Bounds on the magnetization of the t–J model on the stub chain at n = 1/2

Spin-½ electrons move on an infinite one-dimensional lattice with sites A, B and C in each cell, and the operators c are projected so that no site is doubly occupied. Each cell's bonds, with the far end's cell offset in brackets, are of two types:
  α (backbone): A–B, B–A(1)
  β (stubs): A–C
Coordination numbers are 3 for A, 2 for B, and 1 for C.

  H = Σ_bonds [−t T_ij + J(S_i·S_j − (1/4) n_i n_j)],

with T_ij = Σ_σ (c†_iσ c_jσ + h.c.), n_i = n_i↑ + n_i↓ and S_i the spin at i. Here t = 1 and J = 0.3. There are n = 1/2 electrons per site, or 3/2 per cell. Let m be twice the total Sᶻ per site, and e(m) the lowest energy per site at that m. How large can m be in a ground state, with and without a field term −b m?

Bounds are rounded outwards (lower ones down, upper ones up), the lines' intercepts down and trial values Φ up. Percentages come from the printed numbers, and the percentage of saturation is rounded up.

Lower bounds come from Anderson's argument. In a symmetry-averaged state equivalent terms have equal means, so one cell of H − μ Σ n_i − 2bSᶻ has the same mean as any cluster operator h with the same total coefficient for each type of term. That mean is at least the lowest level of h over all particle numbers. The coefficients are optimized on the sites A0 B0 A1 B1 C1, and then on A0 B0 C0 A1 B1 C1 A2 B2 C2, in 8 s a point. Sites are named by position, so B1 is site B of cell 1. Upper bounds are from matrix-product states of bond dimension up to 56. The gap between the two is given relative to the energy 0.6176 that the lowest trial state gains over uncorrelated sites, filled at random. These have energy −0.0188.

At m = 1/18, with sites numbered from 1 as listed, the coefficients on five sites, at μ = −0.11 and b = 0.04, round to
  h = −0.39 T_12 − 0.91 T_23 − 0.7 T_34 − T_35 + 0.42 S_1·S_2 + 0.26 S_2·S_3 − 0.08 S_3·S_4 + 0.3 S_3·S_5 − 0.16 n_1 n_2 + 0.01 n_3 n_4 − 0.075 n_3 n_5 + 0.13 n_1 − 0.02 n_3 + 0.19 n_2 − 0.08 n_4 + 0.11 n_5 + 0.01 Sᶻ_1 − 0.09 Sᶻ_3 − 0.06 Sᶻ_2 − 0.02 Sᶻ_4 − 0.08 Sᶻ_5.
With 0, 1, 2, … electrons the lowest levels are about 0.00, −1.54, −1.864, −1.864, −1.72, −0.47. The proved minimum gives e ≥ [−1.8643 − 0.11 × 1.5 + 0.04 × 1/6]/3 ≥ −0.6743. A separate certificate, not shown, has less rounded coefficients, and its own minimum over all particle numbers gives −0.6739.

At m = 7/18, the coefficients on five sites, at μ = −0.283 and b = 0.283, round to
  h = −0.085 T_12 − 0.95 T_23 − 0.965 T_34 − T_35 + 0.026 S_1·S_2 + 0.318 S_2·S_3 + 0.256 S_3·S_4 + 0.3 S_3·S_5 − 0.209 n_1 n_2 + 0.072 n_2 n_3 − 0.013 n_3 n_4 − 0.075 n_3 n_5 + 0.114 n_1 + 0.169 n_3 + 0.174 n_2 + 0.109 n_4 + 0.283 n_5 − 0.025 Sᶻ_1 − 0.541 Sᶻ_3 − 0.297 Sᶻ_2 − 0.269 Sᶻ_4 − 0.566 Sᶻ_5.
The levels are about 0.00, −1.736, −1.736, −1.736, −1.735, −0.11. The proved minimum gives e ≥ [−1.7358 − 0.283 × 1.5 + 0.283 × 7/6]/3 ≥ −0.6101. A separate certificate with less rounded coefficients gives −0.6100.

The table's other lower bounds, including all those on 9 sites, come from separate certificates that are not shown. Unless stated otherwise, what follows uses the better lower bound in each row. Full polarization is m = 1/2. Each certificate holds at every m, as a line of slope b below e(m).
m | lower bound, 5 sites | lower bound, 9 sites | upper bound | gap | the better bound's line
0 | −0.6749 | −0.6511 | −0.6364 | 2.4% | −0.6511
1/18 | −0.6739 | −0.6508 | −0.6360 | 2.4% | −0.652 + 0.021m
1/6 | −0.6632 | −0.6443 | −0.6335 | 1.7% | −0.6632 + 0.113m
5/18 | −0.6400 | −0.6257 | −0.6120 | 2.2% | −0.681 + 0.199m
1/3 | −0.6255 | −0.6133 | −0.6000 | 2.2% | −0.6973 + 0.252m
7/18 | −0.6100 | −0.5985 | −0.5876 | 1.8% | −0.7047 + 0.273m
1/2 | −0.5774 | −0.5670 | −0.5592 | 1.3% | –
At full polarization any large enough b will do, so no line is listed.

Without a field, no line may lie above a trial energy at the ground state's m. Here the state with m = 0 reaches −0.6364, so m ≤ (−0.6364 + 0.6810)/0.199 ≤ 0.23. That is 46% of saturation at most. By convexity and spin reversal e(0) is the minimum, so full polarization costs at least −0.5670 + 0.6364 = 0.0694 and at most −0.5592 + 0.6511 = 0.0919 per site. To beat the state with m = 5/18, saturation needs b ≥ (−0.5670 + 0.6120)/(2/9) ≥ 0.202.

In a field, m minimizes e − bm. A line a + sm and a trial value Φ of e − bm then require a + (s − b)m ≤ Φ.
  At b = 0.06 the state with m = 1/6 reaches −0.6435, so m ≤ (−0.6435 + 0.6810)/(0.199 − 0.06) ≤ 0.27.
  At b = 0.1 the state with m = 1/6 reaches −0.6501, so m ≤ (−0.6501 + 0.6973)/(0.252 − 0.1) ≤ 0.32.
  At b = 0.16 the state with m = 1/6 reaches −0.6601, so m ≥ (−0.6601 + 0.6520)/(0.021 − 0.16) ≥ 0.05 and m ≤ (−0.6601 + 0.7047)/(0.273 − 0.16) ≤ 0.40.
  At b = 0.22 the state with m = 1/3 reaches −0.6733, so m ≥ (−0.6733 + 0.6520)/(0.021 − 0.22) ≥ 0.10.

Convexity also brackets the field that holds a given m between chords (lower limits under 0.01 are left out):
  m = 1/18: b ≤ (−0.6335 + 0.6508)/(1/9) ≤ 0.16
  m = 1/6: b ≤ (−0.5876 + 0.6443)/(2/9) ≤ 0.26
  m = 5/18: b ≥ (−0.6257 + 0.6335)/(1/9) ≥ 0.07 and b ≤ (−0.5592 + 0.6257)/(2/9) ≤ 0.30
  m = 1/3: b ≥ (−0.6133 + 0.6335)/(1/6) ≥ 0.12 and b ≤ (−0.5592 + 0.6133)/(1/6) ≤ 0.33
  m = 7/18: b ≥ (−0.5985 + 0.6335)/(2/9) ≥ 0.15 and b ≤ (−0.5592 + 0.5985)/(1/9) ≤ 0.36